Raising a lower bound with batches of operators: 6 electrons in 7 orbitals of V(CN)F₄

V(CN)F₄, trigonal bipyramidal at the metal. Bond lengths in Å: V–C 2.00; C–N 1.17; V–F6 1.83. We keep 6 electrons in 7 localized RHF/6-31G orbitals, and freeze the other 66. Filled in the mean field: 1 = σ(V–F6), 2 = σ(V–C), 3 = πz(C–N). Empty: 4 = dyz(V), 5 = σ*(V–F6), 6 = σ*(V–C), 7 = πz*(C–N).

Let a_p and b_p remove an up and a down electron from orbital p, and E_pq = a_p†a_q + b_p†b_q. Then H = Σ h_pq E_pq + ½ Σ (pq|rs) (E_pq E_rs − δ_qr E_ps) is defined by these rounded integrals, with h_pq = h_qp and (pq|rs) = (qp|rs) = (rs|pq). Any others are set to zero. That can drop small repulsion integrals, apart from their mean field, which we add to h. With that and the rounding, this H is only a model of the active space. Energies are in millihartree.
h11 = −2651, h22 = −2630, h33 = −2124, h44 = −2104, h55 = −1989, h66 = −1921, h77 = −1800, h12 = −20, h13 = 11, h15 = 18, h16 = −5, h17 = −12, h23 = 24, h24 = 16, h25 = −9, h26 = 138, h27 = 26, h34 = −30, h37 = −233, h45 = 1, h47 = 5, h56 = 51, h57 = 10, h67 = −15
(11|11) = 787, (11|22) = 280, (11|33) = 185, (11|44) = 377, (11|55) = 421, (11|66) = 332, (11|77) = 188, (22|22) = 586, (22|33) = 370, (22|44) = 395, (22|55) = 355, (22|66) = 429, (22|77) = 400, (33|33) = 497, (33|44) = 220, (33|55) = 200, (33|66) = 255, (33|77) = 517, (44|44) = 634, (44|55) = 556, (44|66) = 514, (44|77) = 220, (55|55) = 581, (55|66) = 470, (55|77) = 200, (66|66) = 494, (66|77) = 267, (77|77) = 558
(15|15) = 86, (16|16) = 26, (23|23) = 27, (24|24) = 8, (26|26) = 114, (27|27) = 39, (34|34) = 18, (36|36) = 7, (37|37) = 159, (45|45) = 20, (46|46) = 12, (56|56) = 22, (67|67) = 12
(11|15) = −122, (11|16) = 69, (11|17) = 12, (11|23) = −12, (11|24) = −8, (11|26) = 45, (11|27) = −13, (11|34) = 30, (11|37) = 32, (11|47) = −6, (11|56) = −48, (11|57) = −7, (11|67) = 7, (22|15) = 41, (22|16) = −29, (22|26) = −74, (22|34) = 8, (22|37) = 114, (22|47) = −19, (33|12) = 7, (33|15) = 11, (33|16) = −10, (33|26) = −80, (33|34) = −46, (33|37) = −28, (44|12) = −25, (44|15) = 90, (44|16) = −48, (44|26) = 121, (44|34) = 64, (44|35) = 6, (44|37) = 41, (44|47) = −21, (44|56) = −8, (55|12) = −21, (55|15) = 73, (55|16) = −30, (55|26) = 110, (55|34) = 56, (55|35) = 7, (55|37) = 36, (55|47) = −17, (66|12) = −18, (66|15) = 66, (66|16) = −41, (66|26) = 63, (66|34) = 39, (66|37) = 60, (66|47) = −20, (77|12) = 8, (77|15) = 10, (77|16) = −10, (77|26) = −96, (77|34) = −49, (77|37) = −30
(12|15) = −9, (12|16) = 6, (12|26) = −15, (14|45) = 7, (15|16) = −44, (15|26) = 29, (15|34) = 13, (15|56) = 11, (16|26) = −14, (16|34) = −6, (23|27) = 31, (23|36) = −12, (23|67) = −16, (24|46) = 7, (25|56) = 8, (26|34) = 31, (26|37) = −37, (27|36) = −15, (27|67) = −20, (34|37) = 11, (36|67) = 8, (37|47) = −25

E₀ is the lowest energy of this finite-basis H for 6 electrons with total spin 0. ⟨H⟩ is linear in the moments γ_pq = ⟨E_pq⟩ and Γ(pq|rs) = ⟨E_pq E_rs⟩ − δ_qr γ_ps, the spin-free one- and two-electron reduced density matrices (RDMs). As H is real, we can take the state to be real, with γ_pq = γ_qp and Γ(pq|rs) = Γ(rs|pq) = Γ(qp|sr). Minimizing ⟨H⟩ over all values of the moments that meet a chosen set of necessary conditions is a semidefinite program, and gives a lower bound (the variational 2-RDM method, or bootstrap).

Our operators are the excitations E_pq, the triplet excitations M_pq = √6 b_p†a_q, the singlet pairs S_pq = b_q a_p + b_p a_q, the triplet pairs T_pq = √6 a_q a_p, the hole pairs S† and T†, and c_p = √2 a_p and c†. The square roots only clear fractions. Averaging a state over all directions of its spin leaves γ and Γ unchanged, so we always do so, for trial states too. Then γ and Γ determine the averages of our operators' products.

The N-representability conditions that we impose are:
- Sum rules, two for the number of electrons and one for the total spin: Σ γ_pp = 6, Σ_r Γ(pq|rr) = 5γ_pq and Σ_r Γ(pr|rq) = −γ_pq.
- Box bounds: 0 ≤ γ_pp ≤ 2, 0 ≤ Γ(pp|qq) ≤ 4, and any other γ is within ±1 and Γ within ±2.
- ⟨A†A⟩ ≥ 0 for each single operator A above.
- The square O†O has ⟨O†O⟩ ≥ 0 for every real combination O of the operators in a chosen basis, so that their moment matrix ⟨A†B⟩ is positive semidefinite. It has a block for each type of operator, and the constant 1 counts as type E. Complete blocks give the P (S, T), Q (S†, T†) and G (E, M) conditions.

This H is small enough to diagonalize, so we do that first. To make a trial state, we take the main kets of the exact lowest state, and optimize and round their amplitudes. This trial state, which we don't normalize, gives an upper bound. In its kets, pq creates the singlet pair a_p†b_q† + a_q†b_p†, and pp creates a_p†b_p†.
ψ = 200|11 22 33⟩ − 37|11 22 77⟩ − 21|11 33 66⟩ + 14|11 22 34⟩ − 13|22 33 55⟩ − 11|11 22 47⟩ − 9|11 26 34⟩ − 7|11 22 44⟩ − 7|11 23 67⟩ + 6|22 33 56⟩ + 5|11 66 77⟩ + 5|15 22 33⟩ + 4|11 26 33⟩ − 4|11 33 77⟩ − 4|15 26 33⟩ + 3|11 34 66⟩ − 3|12 33 66⟩ − 3|15 22 34⟩ − 3|22 33 66⟩ + 2|11 26 44⟩ + 2|11 26 47⟩ − 2|11 26 77⟩ + 2|16 22 34⟩ + 2|22 55 77⟩ − |11 34 77⟩ − |11 37 66⟩ + |15 26 34⟩ + |15 26 77⟩ − |22 56 77⟩ + |26 33 55⟩
Its energy is U ≈ −9719.792, and its correlation energy, counted from its first ket, is 66. The orbitals hold 1.98, 1.96, 1.90, 0.03, 0.01, 0.04 and 0.08 electrons. By the gap we mean U minus the lower bound, and by a gain or loss a rise or fall of the lower bound. We also solve with complete blocks beforehand, and use that bound and E₀ to judge our progress and decide when to stop.

We start from 73 operators, and add 23 by a quick search that, after each solve, takes the candidate with the highest estimated gain per operator. That gives this basis:
Block E: all but E12, E13, E14, E25, E31, E41, E42, E45, E46, E52, E54, E57, E64, E65, E71 and E74
Block M: M22, M23, M26, M27, M32, M33, M34, M36, M37, M62, M63, M66, M67, M72, M73, M74, M76, M77
Block S: S15, S22, S23, S26, S27, S33, S36, S37, S44, S55, S66, S67, S77
Block S†: S22†, S23†, S26†, S27†, S33†, S36†, S37†, S66†, S67†, S77†
Block T: T23, T26, T27, T36, T37, T67
Block T†: T23†, T26†, T27†, T36†, T37†, T67†
Block c: c2, c3, c6, c7
Block c†: all but c4† and c5†
The bound is then −9834.3.

For a large molecule, one solve for each operator is too slow, so here we add batches of up to 6. A candidate is an operator or small group that would give its block a negative eigenvalue at the minimizer, and its square is that of the lowest eigenvector. In each round we shortlist up to 80 candidates, by cheap estimates that use ψ. Choices are made before rounding, and ties or very near ties are broken arbitrarily. Gains, losses and computed bounds follow from the rounded gaps, so a very small gain or loss shows as zero. Moments, matrix entries, weights and other diagnostics are each rounded from unrounded values, so they can disagree in the last digits, or show as zero when small. Numbers are computed in floating point unless they are called proved. Proved bounds are rounded outwards, and the windows between them come from the printed numbers, as do percentages. By the minimizer we mean the optimal moments, taken near their analytic centre if they aren't unique.

If a square averages to −v at the minimizer, forcing it up to zero should raise the bound by about kv²/2, where k is its stiffness. A new operator often gains more than that, since it allows other squares too. One extra solve gives the stiffness of every square: 1/k = gᵀ(∇²Φ)⁻¹g, where g is the gradient of that average with respect to the independent moments, and Φ = −μ Σ log det is the interior-point solver's barrier, summed over the blocks and scalar inequalities, at the central path's point with μ = gap/200.

Candidates can overlap, if they push the minimizer the same way. With C_ij = g_iᵀ(∇²Φ)⁻¹g_j, the overlap of two is C_ij/√(C_ii C_jj), and a batch's joint estimate is the maximum of w·v − wᵀCw/2 over weights w ≥ 0. We fill batches in several ways: by violation per operator, by estimate per operator, by whatever adds most to the joint estimate per operator, and by estimate within each of the two most promising blocks, if that gives a full batch that is new. To offset the factors √6, we divide the violations in blocks M, T and T† by 3 before comparing them. We then solve again for each batch and keep the best. The gains of single candidates and pairs are shown only for comparison, and the pairs are mostly those with the lowest and highest overlaps.

The dual solution is a certificate: it writes ⟨H⟩ as the bound plus nonnegative terms, such as weighted squares. A term's slack is its value in ψ, so the slacks add up to the gap and show where the bound, or ψ, falls short. In a tight certificate, an operator's square can therefore have a large weight only if the operator nearly annihilates ψ. A certificate's split into squares isn't unique, so squares that we quote in different places can come from different splits.

Round 1. The gap is 114.5.
Slack in each block or other part of the certificate, leaving out any that rounds to zero: box bounds 32, single operators 2, E 71, M 3, S 3, S† 2, T 1, c† 1.
The off-diagonal moments that lower the minimizer's energy most, relative to ψ, are γ26 = −0.11 (0.02 in ψ; coefficient 276 in ⟨H⟩, counting every term with this moment), Γ(25|56) = −2 (0.00 in ψ; coefficient 16 in ⟨H⟩) and Γ(22|37) = −0.14 (−0.02 in ψ; coefficient 228 in ⟨H⟩).
The candidates in any of the batches:
add | lowest eigenvector of the enlarged matrix | eigenvalue −v | eigenvector's square in ψ | k | kv²/2 | gain
E12 | 0.7 E12 − 0.6 E15 − 0.3 E26 − 0.09 E32 + … | −0.85 | 0.019 | 22 | 7.9 | 16.8
E25 | 0.7 E25 − 0.3 E21 + 0.3 E24 − 0.2 E66 + … | −1.4 | 0.09 | 0.60 | 0.6 | 6.7
E45 | 0.7 E45 + 0.5 E44 − 0.3 E47 + 0.3 E66 + … | −1.4 | 0.07 | 0.50 | 0.5 | 0.4
E52 | 0.7 E56 + 0.6 E52 − 0.3 E55 − 0.2 E66 + … | −1.7 | 0.77 | 2.1 | 3.0 | 3.9
E64 | 0.7 E24 − 0.7 E64 + 0.05 E67 − 0.03 E23 + … | −1.9 | <0.01 | 4.6 | 8.3 | 4.3
M15 | 0.7 M15 + 0.4 M22 + 0.4 M33 + 0.4 M77 + … | −2.3 | 0.04 | 4.0 | 11 | 29.6
M44 | 0.7 M44 + 0.6 M26 + 0.3 M62 − 0.09 M34 + … | −4.2 | 0.61 | 0.71 | 6.3 | 9.2
M55 | 0.7 M55 − 0.6 M26 − 0.3 M62 + 0.03 M74 + … | −4.5 | 0.63 | 0.70 | 7.1 | 4.1
S14†, S45† | 0.8 S14† + 0.6 S45† − 0.04 S27† + … | −1.4 | 0.59 | 28 | 27 | 26.2
S16† | 0.7 S22† − 0.7 S16† − 0.1 S26† + 0.07 S66† + … | −0.64 | 0.012 | 8.9 | 1.8 | 3.9
S24†, S46† | 0.8 S24† − 0.6 S46† + 0.08 S27† − 0.05 S67† + … | −1.2 | 0.64 | 4.9 | 3.5 | 5.8
S34† | 0.8 S33† − 0.4 S34† − 0.4 S37† + 0.2 S77† + … | −0.10 | 0.023 | 130 | 0.7 | 2.4
T14, T45 | 0.8 T45 + 0.7 T14 − 0.04 T37 − 0.03 T67 + … | −1.7 | 0.04 | 16 | 23 | 24.2
T24, T46 | 0.7 T46 − 0.7 T24 + 0.1 T27 − 0.1 T36 + … | −1.8 | <0.01 | 4.8 | 7.8 | 6.3
T34 | 0.7 T37 − 0.7 T34 − 0.06 T36 + 0.05 T67 + … | −0.34 | 0.008 | 46 | 2.7 | 4.3
T35 | 0.7 T35 − 0.6 T37 − 0.2 T36 + 0.1 T23 + … | −0.63 | 0.15 | 4.1 | 0.8 | 1.0
Some pairs of them:
one | other | overlap | gain from both
E12 | M15 | −0.16 | 46.8
E64 | M44 | 0.99 | 9.3
M15 | S24†, S46† | 0.00 | 35.4
M44 | T24, T46 | 0.97 | 10.5
The batches:
filled by | candidates | sum of estimates | joint estimate | gain
most violated | E64; E52; M55; E45; E25; M44 | 25.8 | 9.2 | 20.8
highest estimates | S14†, S45†; T14, T45; M15; E12 | 68.9 | 78 | 47.1
best joint estimate | S14†, S45†; T14, T45; M15; E12 | 68.9 | 78 | 47.1
block S† only | S14†, S45†; S24†, S46†; S16†; S34† | 33.0 | 34 | 37.3
block T only | T14, T45; T24, T46; T34; T35 | 34.3 | 34 | 34.1
We keep E12, M15, S14†, S45†, T14 and T45. Since E12 puts an electron into the nearly full σ(V–F6), it nearly annihilates ψ, and its square averages to only 0.016 there. The new certificate has E12 in the square of E12 + 0.68 E33 − 0.41 E26 − 2.7 + …, with weight 29, and its cross terms with E12 supply −24 of the coefficient −30 of Γ(12|62) in ⟨H⟩.

Round 2. The gap is 67.4.
Off the diagonal, the energy is lowered most by γ26 = −0.13 (0.02 in ψ; coefficient 276 in ⟨H⟩), Γ(25|56) = −2 (0.00 in ψ; coefficient 16 in ⟨H⟩) and Γ(22|37) = −0.14 (−0.02 in ψ; coefficient 228 in ⟨H⟩).
The candidates in any of the batches:
add | eigenvector | −v | in ψ | k | kv²/2 | gain
E25, E65 | 0.7 E25 + 0.6 E65 + 0.2 E24 + 0.2 E47 + … | −2.3 | 0.04 | 0.75 | 2.0 | 9.6
E45 | 0.7 E45 + 0.5 E44 + 0.3 E66 + 0.2 E77 + … | −2.0 | 0.10 | 0.36 | 0.7 | 1.5
E52 | 0.8 E56 + 0.6 E52 − 0.1 E55 + 0.05 E51 + … | −1.4 | 0.68 | 4.8 | 4.7 | 3.8
E54 | 0.7 E54 + 0.5 E55 + 0.3 E66 + 0.2 E77 + … | −1.9 | 0.11 | 0.34 | 0.6 | 1.1
E64 | 0.7 E24 − 0.7 E64 + 0.04 E67 + 0.03 E77 + … | −1.9 | <0.01 | 6.3 | 11 | 4.5
M35 | 0.7 M35 + 0.7 M34 + 0.1 M33 − 0.09 M32 + … | −2.6 | 0.01 | 0.061 | 0.2 | 0.4
M44 | 0.7 M44 + 0.6 M26 + 0.3 M62 − 0.09 M34 + … | −4.2 | 0.61 | 1.1 | 10 | 9.0
M47 | 0.7 M47 + 0.6 M77 − 0.2 M22 + 0.2 M67 + … | −0.43 | 0.084 | 1.8 | 0.2 | 4.8
M51 | M15 − 0.2 M51 − 0.1 M26 − 0.04 M66 + … | −0.29 | 0.17 | 61 | 2.6 | 7.2
M55 | 0.7 M55 − 0.6 M26 − 0.3 M62 − 0.03 M66 + … | −4.5 | 0.63 | 1.0 | 10 | 4.9
M56 | 0.7 M56 − 0.6 M74 + 0.3 M22 + 0.1 M15 + … | −1.5 | 0.08 | 0.15 | 0.2 | 1.9
S45 | 0.7 S45 + 0.4 S44 + 0.4 S55 + 0.4 S67 + … | −1.9 | 0.01 | 0.11 | 0.2 | 0.1
T24, T46 | 0.7 T46 − 0.7 T24 + 0.1 T27 − 0.09 T36 + … | −1.8 | <0.01 | 5.3 | 8.6 | 6.1
T35 | 0.7 T35 − 0.7 T37 − 0.3 T36 + 0.1 T14 + … | −0.53 | 0.046 | 6.9 | 1.0 | 1.1
c4, c5 | 0.7 c5 + 0.7 c4 − 0.2 c7 − 0.1 c6 + … | −0.94 | 0.020 | 8.0 | 3.5 | 3.1
Some pairs of them:
one | other | overlap | gain from both
E64 | M44 | 0.94 | 9.1
M44 | M55 | 0.96 | 10.8
M55 | T35 | 0.00 | 6.3
M56 | T24, T46 | −0.12 | 8.9
The batches:
filled by | candidates | sum of estimates | joint estimate | gain
most violated | E45; E54; S45; E64; M55; E52 | 27.2 | 12 | 8.7
highest estimates | E64; M55; M44; E52; T24, T46 | 44.3 | 12 | 12.7
best joint estimate | E64; M51; c4, c5; T35; M55 | 28.1 | 18 | 16.9
block M only | M55; M44; M51; M35; M56; M47 | 23.2 | 14 | 23.6
block E only | E64; E52; E25, E65; E45; E54 | 19.0 | 12 | 13.6
We keep M35, M44, M47, M51, M55 and M56. To see why M15 and M51 go together, note that M15|22 33 55⟩ = −M51|11 22 33⟩. These kets have amplitudes −13 and 200 in ψ, so they cancel in M15 − 0.065 M51. Its square averages to 0.0066 in ψ, against 0.029 for M15 alone. The new certificate has M51 in the square of M15 − 0.28 M66 + 0.15 M56 − 0.1 M51 + …, with weight 63, and its cross terms with M51 supply 36 of the coefficient 86 of Γ(15|15) in ⟨H⟩.

Round 3. The gap is 43.8.
Off the diagonal, the energy is lowered most by γ26 = −0.09 (0.02 in ψ; coefficient 276 in ⟨H⟩), Γ(11|26) = −0.16 (0.04 in ψ; coefficient 90 in ⟨H⟩) and Γ(22|37) = −0.09 (−0.02 in ψ; coefficient 228 in ⟨H⟩).
The candidates in any of the batches:
add | eigenvector | −v | in ψ | k | kv²/2 | gain
E14 | 0.7 E14 + 0.7 E15 − 0.1 E34 − 0.06 E61 + … | −0.79 | 0.004 | 0.14 | <0.1 | 0.0
E25 | 0.7 E25 + 0.6 E24 − 0.4 E27 + 0.08 E11 + … | −1.0 | 0.01 | 0.16 | 0.1 | 1.0
E45 | 0.7 E45 + 0.4 E44 + 0.4 E33 − 0.2 E47 + … | −2.2 | 0.15 | 0.23 | 0.6 | 1.8
E54 | 0.7 E54 + 0.4 E55 + 0.4 E33 + 0.2 E77 + … | −2.1 | 0.16 | 0.23 | 0.5 | 1.5
E57 | 0.7 E57 + 0.4 E77 − 0.4 E55 − 0.3 E47 + … | −0.34 | 0.11 | 0.78 | <0.1 | 1.7
E65 | 0.7 E65 − 0.5 E67 + 0.4 E15 − 0.2 E34 + … | −0.32 | 0.030 | 60 | 3.1 | 5.5
M13 | 0.7 M13 − 0.4 M77 − 0.3 M66 + 0.3 M35 + … | −0.20 | 0.037 | 0.19 | <0.1 | 0.0
M61 | 0.9 M15 − 0.3 M55 + 0.2 M44 + 0.1 M61 + … | −0.12 | 0.088 | 30 | 0.2 | 3.6
M75 | 0.7 M75 + 0.5 M74 − 0.4 M77 + 0.3 M22 + … | −2.6 | 0.04 | 0.051 | 0.2 | 1.7
S45 | 0.7 S45 + 0.5 S44 + 0.5 S55 + 0.1 S66 + … | −1.1 | 0.01 | 0.059 | <0.1 | 0.1
S57 | 0.7 S57 + 0.7 S77 + 0.1 S33 − 0.08 S15 + … | −0.49 | 0.004 | 4.6 | 0.6 | 1.6
T34, T35 | 0.7 T35 + 0.7 T34 − 0.2 T37 + 0.07 T14 + … | −3.1 | 0.02 | 0.90 | 4.3 | 4.7
T35 | 0.7 T37 − 0.7 T35 − 0.1 T45 − 0.08 T14 + … | −0.69 | 0.027 | 10 | 2.4 | 2.2
c4, c5 | 0.7 c5 + 0.7 c4 − 0.2 c7 − 0.04 c3 + … | −0.91 | 0.015 | 9.3 | 3.9 | 2.8
Some pairs of them:
one | other | overlap | gain from both
E14 | M13 | 0.00 | 0.4
E14 | S45 | −0.25 | 0.2
E54 | S45 | 0.57 | 2.0
T34, T35 | c4, c5 | 0.93 | 4.7
The batches:
filled by | candidates | sum of estimates | joint estimate | gain
most violated | E45; E54; S45; E25; M75; E14 | 1.4 | 1.1 | 4.8
highest estimates | E65; T35; c4, c5; S57; E45 | 10.6 | 6.8 | 8.0
best joint estimate | E65; T34, T35; M61; M13; S57 | 8.2 | 7.4 | 12.8
block E only | E65; E45; E54; E25; E57; E14 | 4.3 | 3.9 | 8.4
We keep E65, M13, M61, S57, T34 and T35. Since E65 takes an electron from the nearly empty σ*(V–F6), it nearly annihilates ψ, and its square averages to only 0.014 there. The new certificate has E65 in the square of E11 − 0.67 E22 − 0.52 E66 − 0.51 E65 − 0.44 E15 + …, with weight 38, and its cross terms with E65 supply 17 of the coefficient 22 of Γ(15|56) in ⟨H⟩.

Round 4. The gap is 31.0.
Terms with most slack, taking at most one from each block: the square of E77 + 0.94 E11 + 0.92 E33 − 4.45 + … with weight 89 has 8.
Off the diagonal, the energy is lowered most by γ26 = −0.07 (0.02 in ψ; coefficient 276 in ⟨H⟩), Γ(22|37) = −0.09 (−0.02 in ψ; coefficient 228 in ⟨H⟩) and Γ(11|26) = −0.13 (0.04 in ψ; coefficient 90 in ⟨H⟩).
The candidates in any of the batches:
add | eigenvector | −v | in ψ | k | kv²/2 | gain
E25 | 0.7 E25 + 0.3 E11 − 0.3 E77 − 0.3 E12 + … | −0.25 | 0.019 | 0.23 | <0.1 | 0.9
E31 | 0.7 E36 + 0.6 E31 − 0.3 E37 + 0.1 E77 + … | −0.22 | 0.045 | 3.8 | 0.1 | 0.4
E57 | 0.7 E57 − 0.5 E15 + 0.5 E27 − 0.1 E24 + … | −0.20 | 0.039 | 5.3 | 0.1 | 0.3
M16 | 0.8 M16 + 0.4 M44 − 0.3 M33 + 0.3 M47 + … | −0.68 | 0.052 | 0.67 | 0.2 | 4.1
S11 | 0.7 S66 + 0.6 S55 + 0.3 S26 + 0.1 S11 + … | −0.061 | 0.033 | 72 | 0.1 | 0.8
S13 | 0.7 S36 + 0.6 S77 − 0.3 S37 + 0.2 S13 + … | −0.073 | 0.10 | 30 | 0.1 | 0.2
S17 | 0.7 S55 − 0.7 S17 + 0.2 S77 − 0.1 S37 + … | −0.31 | 0.049 | 2.1 | 0.1 | 0.4
S34 | 0.6 S44 − 0.6 S77 + 0.5 S34 − 0.1 S33 + … | −0.065 | 0.0070 | 1.9 | <0.1 | 1.3
S35 | 0.5 S27 + 0.5 S57 + 0.4 S35 − 0.4 S66 + … | −0.028 | 0.025 | 10 | <0.1 | 0.1
S45 | 0.7 S45 + 0.5 S66 + 0.3 S77 − 0.2 S27 + … | −0.20 | 0.007 | 0.14 | <0.1 | 0.6
S56 | 0.7 S56 + 0.6 S55 + 0.2 S57 + 0.1 S26 + … | −0.082 | 0.0069 | 1.9 | <0.1 | 2.0
S13† | 0.8 S13† + 0.6 S36† − 0.2 S23† − 0.2 S37† + … | −0.22 | 0.038 | 5.2 | 0.1 | 0.2
S15† | 0.7 S15† − 0.7 S22† + 0.2 S23† − 0.1 S37† + … | −0.20 | 0.013 | 6.2 | 0.1 | 0.2
S34† | 0.8 S33† − 0.4 S34† − 0.3 S37† + 0.3 S14† + … | −0.045 | 0.021 | 250 | 0.3 | 0.9
S44† | 0.7 S33† + 0.6 S22† − 0.2 S26† + 0.07 S44† + … | −0.018 | 0.025 | 210 | <0.1 | 0.3
S47† | 0.8 S33† + 0.3 S14† + 0.2 S22† + 0.1 S47† + … | −0.027 | 0.016 | 100 | <0.1 | 0.3
S57† | 0.7 S27† + 0.5 S22† + 0.4 S23† + 0.09 S57† + … | −0.014 | 0.036 | 440 | <0.1 | 0.2
T17 | 0.9 T37 + 0.4 T17 + 0.1 T35 − 0.1 T26 + … | −0.055 | 0.052 | 52 | 0.1 | 0.3
Some pairs of them:
one | other | overlap | gain from both
E31 | S13† | 0.90 | 0.7
S13 | S13† | 0.81 | 0.4
S34 | S15† | 0.00 | 1.6
S15† | S57† | −0.16 | 0.4
The batches:
filled by | candidates | sum of estimates | joint estimate | gain
most violated | S17; E25; M16; E31; S13†; S45 | 0.5 | 0.3 | 5.7
highest estimates | S34†; M16; S11; S13†; S15†; E57 | 0.9 | 0.8 | 5.5
best joint estimate | S34†; M16; S11; S15†; S17; T17 | 0.9 | 0.9 | 5.5
block S† only | S34†; S13†; S15†; S57†; S47†; S44† | 0.5 | 0.6 | 2.8
block S only | S11; S17; S13; S56; S34; S35 | 0.3 | 0.4 | 5.1
We keep E25, E31, M16, S17, S45 and S13†.

Round 5. The gap is 25.25.
The candidates in any of the batches:
add | eigenvector | −v | in ψ | k | kv²/2 | gain
E13 | 0.7 E25 + 0.6 E13 − 0.3 E23 − 0.2 E24 + … | −0.071 | 0.012 | 9.4 | 0.02 | 0.25
E57 | 0.8 E26 − 0.6 E57 − 0.1 E75 − 0.1 E34 + … | −0.10 | 0.037 | 3.3 | 0.02 | 0.06
E74 | 0.6 E74 + 0.6 E15 − 0.3 E16 + 0.2 E26 + … | −0.10 | 0.011 | 8.7 | 0.04 | 0.88
M12 | 0.6 M12 − 0.6 M35 + 0.2 M44 + 0.2 M16 + … | −0.16 | 0.019 | 3.0 | 0.04 | 1.51
M25 | 0.8 M25 + 0.5 M67 − 0.3 M13 + 0.2 M15 + … | −0.25 | 0.063 | 0.84 | 0.03 | 0.61
M42 | 0.9 M36 + 0.2 M35 + 0.1 M32 − 0.07 M42 + … | −0.021 | 0.026 | 22 | <0.01 | 0.15
M52 | 0.7 M16 − 0.3 M36 − 0.3 M22 − 0.05 M52 + … | −0.010 | 0.031 | 400 | 0.02 | 0.15
M53 | 0.9 M35 + 0.3 M13 − 0.1 M44 + 0.08 M53 + … | −0.032 | 0.040 | 87 | 0.04 | 0.12
M65 | 0.5 M65 − 0.5 M55 + 0.4 M56 + 0.3 M36 + … | −0.074 | 0.036 | 4.2 | 0.01 | 0.52
S46 | 0.8 S46 − 0.5 S45 + 0.3 S57 − 0.2 S67 + … | −0.080 | 0.0069 | 1.5 | <0.01 | 0.98
S56 | 0.7 S56 − 0.6 S27 + 0.4 S55 + 0.1 S36 + … | −0.15 | 0.023 | 3.3 | 0.04 | 1.92
S17† | 0.5 S22† − 0.5 S27† + 0.5 S17† + 0.4 S14† + … | −0.0088 | 0.019 | 250 | 0.01 | 0.03
S34†, S47† | 0.9 S33† − 0.3 S34† − 0.2 S37† + 0.2 S77† + … | −0.057 | 0.015 | 90 | 0.15 | 1.86
S44† | 0.8 S33† + 0.5 S22† − 0.2 S37† + 0.07 S44† + … | −0.017 | 0.022 | 530 | 0.08 | 0.36
S46† | 0.9 S23† + 0.2 S14† − 0.2 S13† + 0.08 S46† + … | −0.010 | 0.014 | 590 | 0.03 | 0.22
S55† | 0.9 S33† − 0.3 S37† + 0.2 S22† − 0.06 S55† + … | −0.013 | 0.031 | 480 | 0.04 | 0.10
T57 | 0.7 T57 + 0.4 T45 + 0.4 T14 + 0.3 T34 + … | −0.12 | 0.013 | 10 | 0.07 | 0.47
Some pairs of them:
one | other | overlap | gain from both
E13 | M12 | 0.94 | 1.73
E57 | S56 | 0.82 | 2.03
M42 | S44† | 0.00 | 0.49
S46 | S56 | −0.21 | 2.60
The batches:
filled by | candidates | sum of estimates | joint estimate | gain
most violated | S56; E74; E57; M25; S46; E13 | 0.15 | 0.12 | 4.71
highest estimates | T57; S34†, S47†; S44†; E74; S55† | 0.38 | 0.32 | 3.19
best joint estimate | T57; S44†; S34†, S47†; M53; M12 | 0.38 | 0.37 | 4.04
block S† only | S34†, S47†; S44†; S55†; S46†; S17† | 0.31 | 0.27 | 2.47
block M only | M53; M12; M25; M52; M65; M42 | 0.14 | 0.12 | 2.84
We keep E13, E57, E74, M25, S46 and S56.

Round 6. The gap is 20.54.
Slack by part: single operators 0.2, E 12.3, M 3.0, S 2.1, S† 1.9, T 1.0.
Terms with most slack: the square of E77 + 0.92 E33 − 0.63 E26 − 3.09 + … with weight 235 has 5; the square of S77 + 0.61 S44 + 0.25 S33 − 0.23 S56 + … with weight 43 has 1.2.
Off the diagonal, the energy is lowered most by γ26 = −0.05 (0.02 in ψ; coefficient 276 in ⟨H⟩), Γ(11|26) = −0.09 (0.04 in ψ; coefficient 90 in ⟨H⟩) and Γ(22|37) = −0.06 (−0.02 in ψ; coefficient 228 in ⟨H⟩).
The candidates in any of the batches:
add | eigenvector | −v | in ψ | k | kv²/2 | gain
E14 | 0.7 E14 − 0.6 E24 − 0.2 E74 + 0.2 E44 + … | −0.058 | 0.0063 | 0.37 | <0.01 | 0.14
E42 | 0.8 E36 − 0.4 E24 + 0.3 E12 − 0.08 E42 + … | −0.013 | 0.014 | 570 | 0.05 | 0.21
E52 | 0.5 E15 + 0.5 E16 − 0.4 E12 − 0.06 E52 + … | −0.0062 | 0.0091 | 4100 | 0.08 | 0.37
M12 | 0.6 M12 + 0.4 M44 − 0.3 M22 + 0.3 M16 + … | −0.083 | 0.024 | 43 | 0.15 | 1.14
M43 | 0.7 M37 − 0.5 M26 − 0.2 M35 − 0.07 M43 + … | −0.020 | 0.020 | 34 | 0.01 | 0.24
M52 | 0.5 M15 − 0.5 M16 + 0.4 M26 + 0.05 M52 + … | −0.014 | 0.025 | 630 | 0.06 | 0.29
M53 | 0.8 M35 + 0.5 M13 − 0.1 M36 + 0.06 M53 + … | −0.015 | 0.032 | 140 | 0.02 | 0.05
M65 | 0.4 M25 − 0.4 M22 − 0.3 M15 − 0.3 M65 + … | −0.018 | 0.028 | 5.0 | <0.01 | 0.29
M75 | 0.4 M25 − 0.4 M15 − 0.4 M75 + 0.4 M35 + … | −0.033 | 0.025 | 1.4 | <0.01 | 0.27
S14 | 0.8 S44 + 0.4 S14 − 0.2 S77 + 0.2 S45 + … | −0.031 | 0.0092 | 0.039 | <0.01 | 0.11
S34 | 0.7 S44 + 0.5 S34 − 0.3 S77 + 0.3 S45 + … | −0.048 | 0.0047 | 0.60 | <0.01 | 0.92
S35 | 0.6 S57 + 0.6 S45 + 0.4 S35 + 0.3 S36 + … | −0.017 | 0.0068 | 9.0 | <0.01 | 0.21
S47 | 0.6 S47 − 0.5 S44 + 0.3 S46 − 0.3 S45 + … | −0.032 | 0.0064 | 0.14 | <0.01 | 0.36
S11† | 0.7 S11† + 0.6 S33† − 0.2 S14† − 0.2 S27† + … | −0.060 | 0.026 | 0.14 | <0.01 | 0.02
S34† | 0.8 S33† − 0.4 S37† − 0.3 S34† + 0.2 S77† + … | −0.029 | 0.018 | 22 | 0.01 | 0.64
S47† | 0.9 S33† − 0.3 S37† + 0.2 S77† + 0.1 S47† + … | −0.014 | 0.0074 | 590 | 0.06 | 0.30
T16 | T26 − 0.3 T16 + … | −0.010 | 0.013 | 260 | 0.01 | 0.20
T17 | 0.7 T45 − 0.6 T37 + 0.2 T26 − 0.1 T17 + … | −0.0036 | 0.0089 | 1400 | 0.01 | 0.07
T25 | 0.9 T26 − 0.3 T37 + 0.3 T25 + 0.3 T45 + … | −0.012 | 0.0058 | 5.7 | <0.01 | 0.16
T46 | 0.9 T46 − 0.3 T27 + 0.3 T45 + 0.2 T26 + … | −0.046 | 0.014 | 240 | 0.25 | 0.94
T47 | 0.8 T34 − 0.4 T47 − 0.3 T45 + 0.1 T14 + … | −0.016 | 0.0006 | 5.6 | <0.01 | 0.17
T57 | 0.6 T57 + 0.6 T34 + 0.4 T45 + 0.3 T35 + … | −0.057 | 0.0025 | 21 | 0.03 | 0.16
Some pairs of them:
one | other | overlap | gain from both
M65 | S35 | −0.93 | 0.54
M65 | T46 | 0.50 | 1.15
M75 | T47 | 0.58 | 0.40
S11† | T57 | 0.01 | 0.18
The batches:
filled by | candidates | sum of estimates | joint estimate | gain
most violated | S11†; E14; S34; S47; S14; S34† | 0.01 | 0.01 | 2.31
highest estimates | T46; M12; E52; M52; S47†; E42 | 0.65 | 0.52 | 2.63
best joint estimate | T46; M12; S35; S47†; E52; E42 | 0.59 | 0.59 | 2.84
block T only | T46; T57; T16; T17; T47; T25 | 0.30 | 0.31 | 1.78
block M only | M12; M52; M53; M43; M65; M75 | 0.24 | 0.22 | 2.08
We keep E42, E52, M12, S35, S47† and T46.

Round 7. The gap is 17.70.
The candidates in any of the batches:
add | eigenvector | −v | in ψ | k | kv²/2 | gain
E46 | 0.7 E46 + 0.7 E67 − 0.2 E23 + 0.1 E27 + … | −0.17 | 0.048 | 0.69 | 0.01 | 0.02
E64 | 0.7 E76 + 0.7 E64 + 0.1 E23 − 0.1 E67 + … | −0.18 | 0.023 | 0.70 | 0.01 | 0.49
M46 | 0.7 M46 − 0.7 M67 + 0.07 M32 − 0.05 M76 + … | −0.49 | 0.15 | 0.079 | 0.01 | 0.01
M52 | 0.6 M37 + 0.3 M16 − 0.3 M26 − 0.025 M52 + … | −0.0029 | 0.019 | 810 | <0.01 | 0.06
M53 | 0.8 M35 + 0.4 M13 − 0.3 M36 + 0.07 M53 + … | −0.026 | 0.045 | 83 | 0.03 | 0.07
M64 | 0.7 M76 − 0.7 M64 + 0.1 M67 + 0.1 M16 + … | −0.53 | 0.061 | 0.085 | 0.01 | 0.02
M65 | 0.4 M22 + 0.4 M65 + 0.3 M66 + 0.3 M15 + … | −0.020 | 0.018 | 410 | 0.08 | 0.32
M71 | 0.7 M34 − 0.4 M44 + 0.4 M37 − 0.04 M71 + … | −0.0078 | 0.019 | 130 | <0.01 | 0.02
S47 | 0.7 S66 + 0.7 S47 + 0.09 S26 + 0.05 S22 + … | −0.40 | 0.005 | 0.17 | 0.01 | 0.24
S11† | 0.7 S11† + 0.6 S33† + 0.2 S22† − 0.2 S23† + … | −0.071 | 0.018 | 0.28 | <0.01 | 0.05
S24† | 0.5 S22† − 0.5 S33† + 0.5 S37† + 0.03 S24† + … | −0.000044 | 0.0078 | 310 | <0.01 | 0.00
S44† | 0.8 S33† + 0.4 S22† + 0.2 S77† + 0.06 S44† + … | −0.015 | 0.011 | 710 | 0.08 | 0.36
T13 | 0.9 T45 + 0.3 T37 + 0.2 T35 − 0.021 T13 + … | −0.0020 | 0.0023 | 2700 | 0.01 | 0.05
T17 | 0.6 T37 + 0.6 T34 − 0.4 T45 + 0.2 T17 + … | −0.0047 | 0.011 | 520 | 0.01 | 0.08
T24 | 0.6 T36 + 0.5 T24 − 0.5 T27 − 0.3 T45 + … | −0.027 | 0.027 | 140 | 0.05 | 0.31
T25 | 0.8 T26 − 0.4 T37 + 0.4 T25 + 0.2 T45 + … | −0.024 | 0.0045 | 2.0 | <0.01 | 0.44
T47 | 0.7 T26 − 0.5 T47 + 0.4 T34 + 0.2 T46 + … | −0.035 | 0.0080 | 3.2 | <0.01 | 0.11
T57 | 0.6 T46 − 0.6 T57 − 0.4 T45 − 0.3 T34 + … | −0.035 | 0.0044 | 53 | 0.03 | 0.12
Some pairs of them:
one | other | overlap | gain from both
E46 | M46 | 0.98 | 0.03
M46 | M64 | 0.99 | 0.03
M46 | T13 | 0.00 | 0.06
S24† | T24 | −0.55 | 0.31
The batches:
filled by | candidates | sum of estimates | joint estimate | gain
most violated | S47; E64; M64; E46; M46; S11† | 0.05 | 0.01 | 1.06
highest estimates | M65; S44†; T24; T57; M53; S47 | 0.28 | 0.26 | 1.56
best joint estimate | M65; S44†; T24; T57; S24†; M53 | 0.27 | 0.26 | 1.08
block M only | M65; M53; M64; M46; M71; M52 | 0.13 | 0.12 | 0.48
block T only | T24; T57; T17; T13; T47; T25 | 0.10 | 0.10 | 0.95
We keep M53, M65, S47, S44†, T24 and T57.

Round 8. The gap is 16.14.
The candidates in any of the batches:
add | eigenvector | −v | in ψ | k | kv²/2 | gain
E14 | 0.7 E14 + 0.3 E44 − 0.3 E11 + 0.3 E77 + … | −0.063 | 0.013 | 0.12 | <0.01 | 0.00
M14 | 0.8 M14 − 0.4 M44 + 0.3 M66 − 0.3 M33 + … | −0.14 | 0.016 | 0.041 | <0.01 | 0.33
M17 | 0.6 M17 − 0.4 M47 + 0.3 M44 − 0.3 M34 + … | −0.040 | 0.024 | 31 | 0.02 | 0.09
M41 | 0.7 M34 − 0.4 M35 − 0.4 M37 + 0.06 M41 + … | −0.019 | 0.027 | 12 | <0.01 | 0.00
M42 | 0.8 M36 − 0.3 M27 − 0.3 M37 − 0.04 M42 + … | −0.0067 | 0.025 | 46 | <0.01 | 0.02
M52 | 0.4 M37 + 0.3 M13 − 0.3 M15 − 0.023 M52 + … | −0.0025 | 0.019 | 810 | <0.01 | 0.05
M71 | 0.7 M34 + 0.4 M37 − 0.3 M44 − 0.06 M71 + … | −0.020 | 0.034 | 68 | 0.01 | 0.03
M75 | 0.5 M15 + 0.4 M75 − 0.4 M25 − 0.2 M35 + … | −0.023 | 0.019 | 150 | 0.04 | 0.17
S14 | 0.7 S44 + 0.5 S14 − 0.2 S47 + 0.2 S45 + … | −0.056 | 0.0082 | 1.0 | <0.01 | 0.17
S16 | 0.8 S46 − 0.6 S16 − 0.1 S15 − 0.1 S37 + … | −0.036 | 0.013 | 0.033 | <0.01 | 0.02
S34 | 0.7 S44 + 0.6 S34 − 0.3 S77 + 0.2 S45 + … | −0.066 | 0.0065 | 0.61 | <0.01 | 1.80
S11† | 0.7 S11† − 0.5 S14† − 0.2 S23† + 0.2 S22† + … | −0.079 | 0.023 | 0.036 | <0.01 | 0.04
S17† | 0.5 S17† + 0.5 S23† + 0.5 S27† − 0.3 S22† + … | −0.0048 | 0.014 | 990 | 0.01 | 0.04
S35† | 0.9 S33† − 0.3 S37† + 0.2 S77† − 0.1 S35† + … | −0.0026 | 0.0047 | 2300 | 0.01 | 0.04
S46† | 0.8 S23† + 0.5 S27† − 0.2 S36† + 0.03 S46† + … | −0.0010 | 0.011 | 19000 | 0.01 | 0.04
S55† | 0.9 S33† + 0.3 S22† − 0.3 S37† − 0.03 S55† + … | −0.0029 | 0.0079 | 3200 | 0.01 | 0.03
S56† | 0.8 S33† − 0.5 S37† − 0.2 S22† + 0.03 S56† + … | −0.0022 | 0.0051 | 4000 | 0.01 | 0.03
S57† | 0.7 S23† + 0.5 S27† − 0.2 S36† + 0.017 S57† + … | −0.00052 | 0.013 | 22000 | <0.01 | 0.02
T47 | 0.6 T34 − 0.5 T47 − 0.4 T26 + 0.3 T46 + … | −0.015 | 0.0048 | 120 | 0.01 | 0.08
Some pairs of them:
one | other | overlap | gain from both
E14 | S57† | 0.00 | 0.02
M14 | S16 | 0.79 | 0.39
S16 | S11† | −0.65 | 0.06
S46† | S57† | 0.63 | 0.06
The batches:
filled by | candidates | sum of estimates | joint estimate | gain
most violated | S11†; S34; E14; S14; M14; S16 | 0.00 | <0.01 | 2.17
highest estimates | M75; M17; T47; S55†; M71; S17† | 0.10 | 0.11 | 0.41
best joint estimate | M75; M17; T47; S55†; S17†; S46† | 0.10 | 0.11 | 0.42
block M only | M75; M17; M71; M52; M41; M42 | 0.07 | 0.07 | 0.36
block S† only | S55†; S17†; S56†; S46†; S35†; S57† | 0.05 | 0.04 | 0.19
We keep E14, M14, S14, S16, S34 and S11†.

With 48 operators added, the bound is −9733.76 and the gap is 13.97. We stop here to keep the program small.

To judge what completing one block would gain, we can add up kv²/2 over the negative eigenvectors that it would have at the last minimizer:
block | lowest eigenvalue | Σ kv²/2 | gain
E | −0.015 | <0.01 | 0.45
M | −0.058 | <0.01 | 0.91
S | −0.040 | <0.01 | 0.79
S† | −0.069 | 0.19 | 3.29
T | −0.018 | <0.01 | 0.63
T† | −0.016 | 0.03 | 0.16
Completing every block, which gives all of P, Q and G, would leave a gap of 8.66. Adding the T1 and T2 conditions as well, ⟨O†O + OO†⟩ ≥ 0 for every cubic O, would leave 1.351.

The sum-of-squares certificate for the conditions that we chose, rounded to rational numbers and verified in exact arithmetic, proves E₀ ≥ −9733.77. These are some of its main squares:
weight | operator | slack
245 | E77 + 0.94 E33 − 0.68 E26 − 2.72 + … | 2.5
156 | E15 − 0.44 E16 − 0.4 E11 + 0.38 + … | 1.3
123 | E37 − 0.25 E26 + 0.24 E22 − 0.31 + … | 0.5
99 | M15 − 0.45 M55 − 0.33 M66 − 0.29 M44 + … | 0.7
55 | S77 + 0.2 S33 − 0.09 S26 − 0.09 S34 + … | 0.5
49 | S33† − 0.45 S37† + 0.2 S77† + 0.14 S22† + … | 0.2
The sum E33 + E77 counts the electrons in πz(C–N) and πz*(C–N) together, and that number fluctuates much less than its parts: its variance is 0.030 in ψ, against 0.14 for E77 alone.

With the trial state, we have proved −9733.77 ≤ E₀ ≤ −9719.79, a window of 13.98, or 21% of ψ's correlation energy. Our earlier diagonalization gave E₀ ≈ −9720.99, so the lower bound is off by 12.78 and the upper by 1.20.